Zero-energy scattering off a soft barrier

(a) In three dimensions H = −∇² + V (ħ²/2m = 1), with V = 4 − 2r² for r < 1 and V = 0 beyond. The regular zero-energy solution with ℓ = 0 has the radial part 1 − a/r outside. Enclose a.
(b) As in (a), with V = 4 − 2r³ in place of 4 − 2r².
(c) As in (a), with V = 4 − 2r⁴ in place of 4 − 2r².

Bounds are rounded outwards (lower ones down, upper ones up). Gaps and percentages come from the rounded numbers as printed.

(a) Write that part as f. Then f + Kf = 1, where K takes each rⁿ in Vf to (n + 3 − rⁿ⁺²)/((n + 2)(n + 3)). K is positive for the product (f, g) = ∫Vfg r²dr, and a = (1, (1 + K)⁻¹1). The Born terms are mₖ = (1, Kᵏ1).

m₀ = (1, 1) = 4/3 − 2/5 = 14/15. As K ≥ 0, a ≤ 14/15 < 0.9334.

K1 = 3/2 − 2r²/3 + r⁴/10, so m₁ = (1, K1) = 2 − 17/15 + 26/105 − 1/45 = 344/315. Schwinger's a ≥ 2(1, g) − (g, (1 + K)g) with constant g gives a ≥ m₀²/(m₀ + m₁) = (14/15)²/(638/315) = 686/1595 > 0.4300.

m₂ = (K1, K1) = 3 − 5/2 + 314/315 − 91/405 + 23/825 − 1/650 = 526408/405405. The same step on m₀ − a = (1, K(1 + K)⁻¹1) gives a ≤ m₀ − m₁²/(m₁ + m₂) = 14/15 − (344/315)²/(138448/57915) < 0.4345.

So 0.4300 ≤ a ≤ 0.4345, a gap of 1.0% of a itself. Numerically (uncertified) a ≈ 0.43397. On the same scale the lower bound misses it by 0.91%, and the upper bounds 0.9334 and 0.4345 by 115% and 0.12%. The partial sums of the Born series Σ(−1)ᵏmₖ are 0.933, −0.159 and 1.14, and it diverges, since its terms have begun to grow.

(b) m₀ = (1, 1) = 4/3 − 1/3 = 1. As K ≥ 0, a ≤ 1.

K1 = 8/5 − 2r²/3 + r⁵/15, so m₁ = (1, K1) = 32/15 − 8/15 − 8/15 + 1/5 − 2/165 = 69/55. Schwinger's a ≥ 2(1, g) − (g, (1 + K)g) with constant g gives a ≥ m₀²/(m₀ + m₁) = 1²/(124/55) = 55/124 > 0.4435.

m₂ = (K1, K1) = 256/75 − 128/75 − 64/75 + 16/63 + 16/25 − 28/225 − 32/825 + 44/2925 − 1/1800 = 320031/200200. The same step on m₀ − a = (1, K(1 + K)⁻¹1) gives a ≤ m₀ − m₁²/(m₁ + m₂) = 1 − (69/55)²/(571191/200200) < 0.4484.

So 0.4435 ≤ a ≤ 0.4484, a gap of 1.1% of a itself. Numerically (uncertified) a ≈ 0.44781. On the same scale the lower bound misses it by 0.96%, and the upper bounds 1.0000 and 0.4484 by 123% and 0.13%. The partial sums of the Born series Σ(−1)ᵏmₖ are 1.00, −0.255 and 1.34, and it diverges, since its terms have begun to grow.

(c) m₀ = (1, 1) = 4/3 − 2/7 = 22/21. As K ≥ 0, a ≤ 22/21 < 1.0477.

K1 = 5/3 − 2r²/3 + r⁶/21, so m₁ = (1, K1) = 20/9 − 8/15 − 10/21 + 32/189 − 2/273 = 16888/12285. Schwinger's a ≥ 2(1, g) − (g, (1 + K)g) with constant g gives a ≥ m₀²/(m₀ + m₁) = (22/21)²/(29758/12285) > 0.4530.

m₂ = (K1, K1) = 100/27 − 16/9 − 34/63 + 320/567 − 8/77 − 20/819 + 4/441 − 2/8379 = 19746520/10783773. The same step on m₀ − a = (1, K(1 + K)⁻¹1) gives a ≤ m₀ − m₁²/(m₁ + m₂) = 22/21 − (16888/12285)²/(13296464/4147605) < 0.4582.

So 0.4530 ≤ a ≤ 0.4582, a gap of 1.1% of a itself. Numerically (uncertified) a ≈ 0.45755. On the same scale the lower bound misses it by 0.99%, and the upper bounds 1.0477 and 0.4582 by 129% and 0.14%. The partial sums of the Born series Σ(−1)ᵏmₖ are 1.05, −0.327 and 1.50, and it diverges, since its terms have begun to grow.